One electron on the bare nuclei of C₄H₆S (SMILES C=C=CSC)

The 11 nuclei of C₄H₆S are fixed by this idealized Z-matrix, in bohr and degrees:
C1
C2 C1 2.45
C3 C2 2.45 C1 180
S4 C3 3.25 C2 119
C5 S4 3.4 C3 100 C2 180
H6 C1 2.05 C2 121 S4 180
H7 C1 2.05 C2 120 H6 180
H8 C3 2.05 C2 120 S4 180
H9 C5 2.05 S4 109 C3 180
H10 C5 2.05 S4 111 C3 −60
H11 C5 2.05 S4 111 C3 60
One nonrelativistic electron in ℝ³ has H = −½Δ − Σ Zᵢ/rᵢ in atomic units. We enclose the deepest levels of this ion, C₄H₆S⁴⁵⁺.

Bounds are rounded outwards (lower ones down, upper ones up). Percentages come from the printed numbers.

Near a nucleus Z, the other 10 attract by Φ + U₁ + U₂ + …, where the multipole Uₗ has the angular mean square (Mₗrˡ)²/(2l+1), so M₁ is the field. Its 1s level should be near e = −Z²/2 − Φ. Distances are shown rounded, but all sums use them unrounded.
S4: Φ = 6/7.07 + 6/4.93 + 6/3.25 + 6/3.4 + 1/8.82 + 1/7.58 + 1/4.65 + 1/4.51 + 2×1/4.56 ≈ 6.798, so e ≈ −134.798. The fields, 0.57 from C3, 0.52 from C5, 0.25 from C2, 0.12 from C1 and 6 more, combine to M₁ = 0.954; M₂ = 0.241 and M₃ = 0.087.

Cutting space into disjoint balls and their exterior, with Neumann conditions, lowers every level. For a nucleus alone in a ball of radius d, the slopes of hydrogen's regular s and p solutions at Zd give floors, in units of Z²: S (d = 0.9) has its first two levels above −0.501×256 and −0.127×256; C (d = 0.7) has no level under −0.522×36; H (d = 0.6) has no level under −2.557. In S4's ball the others attract by at most Σ Z/(distance − 0.9) ≈ 6/6.17 + 6/4.03 + 6/2.35 + 6/2.5 + 1/7.92 + 1/6.68 + 1/3.75 + 1/3.61 + 2×1/3.66, which rounds up to 8.8. The exterior's potential is harmonic, so it is lowest on some ball's surface. For each ball, here are that attraction, the floors under its first two levels, and the floor under the potential on its surface.
ball | others | first | second | surface
C1 | 10.0 | −28.8 | – | −18.6
C2 | 12.9 | −31.7 | – | −21.5
C3 | 14.2 | −33.0 | – | −22.8
S4 | 8.8 | −137.1 | −41.4 | −26.6
C5 | 11.5 | −30.3 | – | −20.1
H8 (the worst H) | 13.2 | −15.8 | – | −14.9
So at most one level lies under ρ = −41.4, set by S4's second level, and the ground energy is at least −137.1, against −1058 for the united atom. The balls tried give no ρ a full hartree above the 1s levels of C, so those aren't enclosed.

With that count, Temple's lower bound lies about σ²/(−41.4 − e) under the energy of a trial function with variance σ². A plain 1s has σ² ≈ M₁²/Z² + 9M₂²/2Z⁴ + 45M₃²/Z⁶. The factor 1 + Σ Uₗ(1/(lZ²) + r/((l+1)Z)), over l ≤ L, cancels those multipoles and gains about 9M₁²/4Z⁴ + 15M₂²/2Z⁶ + 525M₃²/8Z⁸.
S4: σ² ≈ 0.954²/256 + 0.241²/14564 + 0.087²/372827 ≈ 0.0036, and with every remainder bounded it is at most 0.0036, costing 0.0036/93.4 = 3.9×10⁻⁵. Polarizing gains 3.1×10⁻⁵ + 2.6×10⁻⁸ + 1.2×10⁻¹⁰, and leaves σ² ≤ 4.1×10⁻⁶, 2.9×10⁻⁸, 7.1×10⁻⁹ for L = 1, 2, 3.

Temple's and Ritz's bounds take 0.1 s of interval arithmetic. The table has the level's enclosure without polarization, its widths before rounding as L grows, and the best enclosure.
level | near | L=0 | widths at L=1, 2, 3 | best | width/Φ
1 | S4 | [−134.798081, −134.798042] | 4×10⁻⁸, 3×10⁻¹⁰, 8×10⁻¹¹ | [−134.798074057, −134.798074056] | 1×10⁻⁸%

To more digits S4's e is in [−134.7980429, −134.7980428], so level 1 lies between 3.11×10⁻⁵ and 3.13×10⁻⁵ below it. The balls' −137.1 was 1.7% too low.